Choosing N-representability conditions beyond P, Q and G: 7 electrons in 7 orbitals of the radical [CH]=C=NCl with its C1–H bond stretched to 2.15 Å

The radical C₂HClN (SMILES [CH]=C=NCl, with its heavy atoms numbered from the left), with its C1–H bond stretched from 1.05 to 2.15 Å. It lies in the xy plane. Bond lengths in Å: C1–C2 1.22; C2–N 1.27. We keep 7 electrons in 7 atom-centred combinations of ROHF/cc-pVDZ orbitals of the doublet, and freeze the other 30. They are 1 = sp(C1→H), 2 = s(H), 3 = pz(C1), 4 = pz(C2), 5 = pz(N), 6 = p(C1), 7 = p(C2).

H = Σ h_pq E_pq + ½ Σ (pq|rs)(E_pq E_rs − δ_qr E_ps), where E_pq = a_p†a_q + b_p†b_q, and a and b annihilate up and down electrons. Our bounds are for this finite model, defined by these rounded integrals, with h_pq = h_qp, (pq|rs) = (qp|rs) = (rs|pq) and all others zero. All energies are in millihartree.
h11 = −2682, h22 = −1688, h33 = −2553, h44 = −2440, h55 = −1915, h66 = −2555, h77 = −2404, h12 = −48, h16 = −2, h17 = −2, h26 = −3, h27 = 2, h34 = −143, h35 = −6, h45 = −142, h67 = −166
(11|11) = 674, (11|22) = 306, (11|33) = 549, (11|44) = 294, (11|55) = 176, (11|66) = 548, (11|77) = 293, (22|22) = 661, (22|33) = 239, (22|44) = 158, (22|55) = 115, (22|66) = 238, (22|77) = 157, (33|33) = 608, (33|44) = 356, (33|55) = 203, (33|66) = 544, (33|77) = 345, (44|44) = 647, (44|55) = 351, (44|66) = 347, (44|77) = 574, (55|55) = 681, (55|66) = 215, (55|77) = 347, (66|66) = 605, (66|77) = 356, (77|77) = 635
(12|12) = 6, (13|13) = 69, (14|14) = 5, (16|16) = 69, (17|17) = 5, (23|23) = 1, (26|26) = 1, (34|34) = 7, (35|35) = 2, (36|36) = 31, (37|37) = 1, (45|45) = 6, (46|46) = 1, (47|47) = 33, (56|56) = 1, (57|57) = 2, (67|67) = 7
(11|12) = −12, (11|16) = 2, (11|17) = −1, (11|26) = −1, (11|34) = −19, (11|35) = 15, (11|45) = −7, (11|67) = −16, (22|12) = −14, (22|16) = 3, (22|27) = 1, (22|34) = −4, (22|35) = 4, (22|45) = −2, (22|67) = −3, (33|12) = −14, (33|16) = 1, (33|26) = −1, (33|34) = −8, (33|35) = 14, (33|45) = −9, (33|67) = −5, (44|12) = −7, (44|34) = −12, (44|35) = 1, (44|45) = −2, (44|67) = −7, (55|12) = −2, (55|26) = 1, (55|27) = −1, (55|34) = −11, (55|35) = 11, (55|45) = −1, (55|67) = −16, (66|12) = −14, (66|16) = 1, (66|26) = −1, (66|34) = −8, (66|35) = 13, (66|45) = −8, (66|67) = −5, (77|12) = −7, (77|34) = −10, (77|35) = 2, (77|45) = −3, (77|67) = −7
(12|34) = 1, (12|35) = −1, (12|67) = 1, (13|14) = −11, (13|15) = 4, (13|23) = 1, (13|24) = 1, (14|15) = −1, (14|24) = −1, (16|17) = −10, (16|26) = 1, (16|27) = 1, (17|27) = −1, (34|35) = −1, (34|45) = −1, (34|67) = 5, (35|45) = −1, (35|67) = −1, (36|47) = 5, (36|56) = 1, (36|57) = −1, (37|46) = 1, (47|57) = −1, (56|57) = −1

How cheaply can we bound the energy E of the lowest doublet to within 1.5? The variational 2-RDM (two-electron reduced density matrix) lower bound, or bootstrap, is a semidefinite program. Its unknowns are the one- and two-body moments (expectation values), and it minimizes ⟨H⟩ under conditions that the true state meets. The moments that it finds, the minimizer, need not be those of any state. They can be taken real, and averaged over spin rotations and the changes of orbitals' signs that leave H unchanged. For an open shell, averaging over rotations makes the program smaller but the bound weaker. We start with the sum rules ⟨N⟩ = 7, ⟨E_pq N⟩ = 7⟨E_pq⟩ and ⟨S²⟩ = ¾, and with ⟨O†O⟩ ≥ 0 for every O that removes two electrons (the P condition), adds two (Q) or moves one (G). At each step we try further conditions, going on to larger ones, up to a limit, if none gains much. We shortlist them by their results, and from that list keep the cheapest that meets the target, or else the cheapest that gains at least two thirds as much as the best.

For orbital 1, say, α1 = a1†a1, β1 = b1†b1, α1′ = 1 − α1, n1 = E11, q1 = n1 − 1, S1 is its spin, and s1 projects on single occupation. A configuration lists the number of electrons in each orbital. The upper bound comes from a trial state, here the lowest doublet eigenvector, at −10420.17. Its main configurations, with their weights rounded down, are 1111111 28.7%, 1111120 8.7%, 1111102 6.8%, 1102111 6.3%, 2011111 5.4%, 1110211 5.0%. Numbers are computed in floating point unless they are called proved. Proved bounds are rounded outwards. Unproved energies and gains can be off by 1 in their last digit, as we round them so that they add up. Working uses the printed numbers, an expectation value given without working uses the unrounded moments, and a 0 may be a small number rounded.

Step 1. P, Q and G give −10447.50, which leaves a gap of 27.33. We show a few of the moments, rounded, in units of 10⁻³. We mostly pick ones that differ a lot from the trial state's, or that a test below depends on.
moment | meaning | trial state | minimizer
q1 | excess electrons in sp(C1→H) | 120 | 178
s2 | s(H) singly occupied | 792 | 810
S2·S5 | spin correlation of s(H) and pz(N) | −66 | −28
S3·S5 | spin correlation of pz(C1) and pz(N) | 133 | 116
S4·S5 | spin correlation of pz(C2) and pz(N) | −242 | −316
E54 | an electron from pz(C2) to pz(N) | 583 | 613
E31² | a pair from sp(C1→H) to pz(C1) | −6 | −49
Against the trial state, the minimizer changes the terms of H that move no electrons by −43.2. Among the others, it saves most on moving an electron from pz(C2) to pz(N) (−10.2).

To find the numbered tests, we scan thousands of simple inequalities at the minimizer, and pick a few that it breaks, favouring short ones with a large estimated gain. For contrast, we sometimes add one that it meets.

(1) X = q1 + q2, the electrons in sp(C1→H) and s(H) less 2, takes integer values, so X² ≥ X.
⟨X⟩ = ⟨q1 + q2⟩ = 178 + (−103) = 75
⟨X²⟩ = ⟨2 − s1 − s2 + 2 q1q2⟩ = 2000 − 750 − 810 + 2(−203) = 34
⟨½X(X − 1)⟩ = ½(34) − ½(75) = −20.5, which is impossible. The trial state gives 1.1.

(2) X = α3 + α4 + α5 − 1 takes integer values, so X(X − 1) ≥ 0.
⟨½X(X − 1)⟩ = ⟨1 − α3 − α4 − α5 + α3α4 + α3α5 + α4α5⟩ = 1000 − 438 − 496 − 535 + 62 + 263 + 124 = −20, which is impossible. The trial state gives 1.5.

Erdahl's T1 condition is ⟨O†O + OO†⟩ ≥ 0 for any sum O of products of three annihilators. The three-body terms cancel. T2 is like T1, but for products of a creator followed by two annihilators. Braces limit O to some orbitals. Three sets in braces give the orbitals for each of O's three factors. Doublet or quartet limits O to that spin. We can ask that a few orbitals have a positive reduced density matrix, with only the electron numbers and spins that the other orbitals can complete. Its higher moments are new unknowns, shared with any other condition on those orbitals.
A condition's cost is its number of Lagrange multipliers: one for an equation or inequality, and r(r + 1)/2 for each spin block with r rows, which makes 3724 for P, Q and G. Its least eigenvalue is that of its matrix at the current minimizer, in the moments' units, with a row for each distinct product of operators. Its gain is the rise in the bound when we add it and solve again. A density matrix has a row for each allowed state. Higher moments are chosen to make the least eigenvalue as large as possible, even where kept conditions share them.
To search for good orbitals for a type of condition, we estimate the gains of many choices, solve with up to three of the most promising, and list the best. Other candidates may just take the orbitals of a numbered test. In all we solve with 13 conditions, and list 7.
condition | cost | least eigenvalue | gain
(1) alone | 1 | – | 1.22
density matrix of {1,2} | 15 | −4.1 | 2.26
T2 on {3,4,5}†{5}{3,4} | 99 | −23 | 4.15
density matrix of {3,4,5} | 105 | −1.6 | 6.92
doublet T2 on {6,7}†{3,4}{3,4,5} | 136 | −15 | 2.89
T1 on {1,2,6,7} | 220 | −18 | 5.26
quartet T2 on {2,3,4,5} | 300 | −27 | 4.87
We keep the density matrix of {3,4,5}, and the gap falls to 20.41.

Step 2. The unit is now 10⁻⁴.
moment | meaning | trial state | minimizer
s2 | s(H) singly occupied | 7918 | 8028
S1·S3 | spin correlation of sp(C1→H) and pz(C1) | 821 | 1134
S2·S5 | spin correlation of s(H) and pz(N) | −655 | −316
S4·S6 | spin correlation of pz(C2) and p(C1) | −245 | −567
E54 | an electron from pz(C2) to pz(N) | 5827 | 6028

(3) W = 5 S1·S2 − 3 S1·S3 vanishes unless sp(C1→H) has an unpaired electron. If only orbital 2 has one too, W ≥ −15/4, and if only 3 has, W ≥ −¾. If both have, W is ½ in the quartet and −4 or 3 in the doublets. So W ≥ −4 s1.
⟨4 s1 + 5 S1·S2 − 3 S1·S3⟩ = 4(7687) + 5(−5593) − 3(1134) = −619, which is impossible. The trial state gives 1304. Mixing in 619/1923 ≈ 32% of the trial state would repair it, so alone it can close at most that much of the gap.

(4) X = α1 + α2 + β2 − 1 takes integer values, so X(X − 1) ≥ 0.
⟨½X(X − 1)⟩ = ⟨1 − α1 − α2 − β2 + α1α2 + α1β2 + α2β2⟩ = 10000 − 5779 − 4437 − 4437 + 231 + 3960 + 422 = −40, which is impossible. The trial state gives 4.3.

We solve with 17 conditions, and list 9.
condition | cost | least eigenvalue | gain
(3) alone | 1 | – | 0.32
density matrix of {1,2} | 15 | −30 | 1.72
(4) for every choice of orbitals | 42 | – | 0.68
density matrix of {1,2,3} | 105 | −23 | 3.77
T2 on {3,4,5,6,7}†{2}{1,2} | 135 | −186 | 2.27
quartet T2 on {1,6,7}†{1,6,7}{2,6,7} | 171 | −83 | 1.08
(3) for every choice of orbitals | 210 | – | 0.33
T1 on {1,2,6,7} | 220 | −141 | 4.66
quartet T2 on {1,2,6,7} | 300 | −112 | 1.71
We keep the density matrix of {1,2,3}, and the gap falls to 16.64.

Step 3.
moment | meaning | trial state | minimizer
S1·S6 | spin correlation of sp(C1→H) and p(C1) | 498 | 754
S2·S3 | spin correlation of s(H) and pz(C1) | −1056 | −1506
S4·S6 | spin correlation of pz(C2) and p(C1) | −245 | −545
S6·S7 | spin correlation of p(C1) and p(C2) | −4572 | −4717
E54 | an electron from pz(C2) to pz(N) | 5827 | 5942

(5) This tests the spins and occupations of sp(C1→H), p(C1) and p(C2) with the T2 operators u = b6†a6a7, v = b7†a6a7, w = b1†a1a7 and x = b4†a4a7, writing (u,v) for ⟨u†v + vu†⟩.
(u,u) = ⟨α6β6′α7 + α6′β6α7′⟩ = ⟨β6 − α6β6 + α6α7 − β6α7⟩ = 5241 − 2074 + 13 − 3157 = 23
(v,v) = ⟨α6α7β7′ + α6′α7′β7⟩ = ⟨β7 + α6α7 − α6β7 − α7β7⟩ = 4740 + 13 − 3157 − 1567 = 29
(w,w) = ⟨α1β1′α7 + α1′β1α7′⟩ = ⟨β1 − α1β1 + α1α7 − β1α7⟩ = 5661 − 1740 + 2445 − 2991 = 3375
(x,x) = ⟨α4β4′α7 + α4′β4α7′⟩ = ⟨β4 − α4β4 + α4α7 − β4α7⟩ = 5003 − 1899 + 2314 − 2002 = 3416
(u,v) = ⟨b7†b6 − b7†b6α6 − b7†b6α7⟩ = 4615 − 2458 − 2132 = 25
(u,w) = ⟨−a1†b6†b1a6⟩ = 503
(u,x) = ⟨−a4†b6†b4a6⟩ = −363
(v,w) = ⟨−a1†b7†b1a6⟩ = −34
(v,x) = ⟨−a4†b7†b4a6⟩ = 10
(w,x) = ⟨−a1†b4†b1a4⟩ = −295
For O = 14u − 4v − 2w + x, (O,O) = 196(23) + 16(29) + 4(3375) + 3416 − 112(25) − 56(503) + 28(−363) + 16(−34) − 8(10) − 4(−295) = −18688, which is impossible. The trial state gives 10214.

(6) The spin of p(C2) can couple to p(C1) only while that holds one electron, and S6·S7 is −¾ in a singlet and ¼ in a triplet. So S6·S7 ≥ −¾ s6.
⟨¾ s6 + S6·S7⟩ = ¾(6335) + (−4717) ≈ 34, so it holds. The trial state gives 108.

T2′ extends T2 by letting each of its two squares add its own single annihilators, on any of the same orbitals, to O. The stability condition is ⟨[O†, [H, O]]⟩ ≥ 0 for every combination O of the E_pq, which keeps N and S and so can't lower the energy.
We solve with 28 conditions, and list 12. From a long list like this one we also drop some at random, but never the best of all.
condition | cost | least eigenvalue | gain
(5) with any coefficients | 10 | −88 | 1.27
density matrix of {6,7} | 15 | −1.7 | 0.00
quartet T2 on {1,6,7} | 45 | −72 | 0.75
density matrix of {1,6,7} | 105 | −11 | 2.78
T1 on {1,2,6,7} | 220 | −132 | 2.87
quartet T2 on {1,2,6,7} | 300 | −98 | 1.50
T2 on {1,4,6,7}†{7}{1,4,6} | 378 | −88 | 1.40
doublet T2 on {1,2,6,7}†{1,6,7}{1,6,7} | 666 | −151 | 1.71
T1 on {1,3,4,6,7} | 875 | −93 | 1.72
density matrix of {1,3,6,7} | 943 | −2.8 | 4.90
T2′ on {1,6,7}†{1,6}{1,2,6,7} | 1110 | −173 | 2.52
stability condition | 1225 | – | 0.00
We keep the density matrix of {1,3,6,7}, and the gap falls to 11.74.

Step 4.
moment | meaning | trial state | minimizer
S1·S5 | spin correlation of sp(C1→H) and pz(N) | 614 | 157
S2·S5 | spin correlation of s(H) and pz(N) | −655 | −243
S4·S6 | spin correlation of pz(C2) and p(C1) | −245 | −555
E54 | an electron from pz(C2) to pz(N) | 5827 | 5927
E74² | a pair from pz(C2) to p(C2) | −117 | −379
Against the trial state, the minimizer changes the terms of H that move no electrons by −18.3. Among the others, it saves most on moving an electron from pz(C2) to pz(N) (−3.4).

We solve with 23 conditions, and list 11.
condition | cost | least eigenvalue | gain
quartet T2 on {2,3,4,5} | 300 | −56 | 0.18
doublet T2 on {1,2,6,7}†{3,5}{3,4,5} | 528 | −208 | 0.79
T1 on {1,2,3,4,5} | 875 | −210 | 1.50
density matrix of {3,4,5,7} | 943 | −1.0 | 2.18
stability condition | 1225 | – | 0.00
quartet T2 on {1,2,3,4,5} | 1275 | −134 | 1.09
T1 on {1,2,3,4,5,6} | 2695 | −211 | 1.67
quartet T2 on {1,2,3,4,5,6} | 4095 | −151 | 1.47
T1 on {1,2,5,7}{1,3,5,6}{2,3,4,5,7} | 4566 | −212 | 2.75
all of T1 | 6958 | −219 | 3.79
quartet T2 on {1,2,3,4,5,6}†{1,3,4,5,6,7}{2,3,4,5,6,7} | 8001 | −159 | 2.09
We keep T1 on {1,2,5,7}{1,3,5,6}{2,3,4,5,7}, and the gap falls to 8.99.

Step 5.
moment | meaning | trial state | minimizer
S2·S3 | spin correlation of s(H) and pz(C1) | −1056 | −1284
S4·S6 | spin correlation of pz(C2) and p(C1) | −245 | −405
S4·S7 | spin correlation of pz(C2) and p(C2) | 227 | 390
E54 | an electron from pz(C2) to pz(N) | 5827 | 5947
E74² | a pair from pz(C2) to p(C2) | −117 | −283

A triangle inequality says that the probabilities of an occupation pattern on three spin orbitals and of its opposite have a nonnegative sum.
condition | cost | least eigenvalue | gain
all triangle inequalities | 728 | 3.6 | 0.00
stability condition | 1225 | – | 0.00
doublet T2 on {3,4,5,6,7}†{3,4,5,6}{3,4,5,7} | 6670 | −75 | 0.58
all of T1 | 6958 | −43 | 1.04
quartet T2 | 10878 | −47 | 0.72
doublet T2 on {1,2,3,4,5,6,7}†{1,2,3,4,5}{1,2,4,5,6} | 28441 | −63 | 1.98
all of T2′ | 74781 | −190 | 7.56
We keep all of T2′, and the gap falls to 1.43.

These five additions cost 80500, and meet the target. Leaving out each addition in turn would lose 0.04, 0.01, 0.05, 0.02 and 7.56. So T1 on {1,2,5,7}{1,3,5,6}{2,3,4,5,7}, the costliest that the target can spare, could now be dropped, which would save 4566 and leave a gap of 1.45. For comparison, P, Q and G would leave 10.03 with all of T1 at a cost of 6958, or 1.54 with all of T2′ at a cost of 74781.

For the member of the multiplet with Sz = S, which S₊ annihilates, instead of the average over rotations, P, Q and G alone would cost 10675 and leave an energy gap of 16.31.

For the conditions that we kept, the Lagrange multipliers write H as a constant plus terms with nonnegative expectation values (a sum-of-squares certificate, too long to print). Rounding them and the trial state, checking in exact arithmetic and rounding the result outwards proves −10421.61 ≤ E ≤ −10420.17.
Evaluating the certificate in the trial state shows where the remaining gap is, rounded so as to add up: 0.02 in P, 0.05 in Q, 0.43 in G, 0.03 in the density matrix of {3,4,5}, 0.01 in the density matrix of {1,2,3}, 0.04 in the density matrix of {1,3,6,7}, 0.01 in T1 on {1,2,5,7}{1,3,5,6}{2,3,4,5,7} and 0.84 in all of T2′.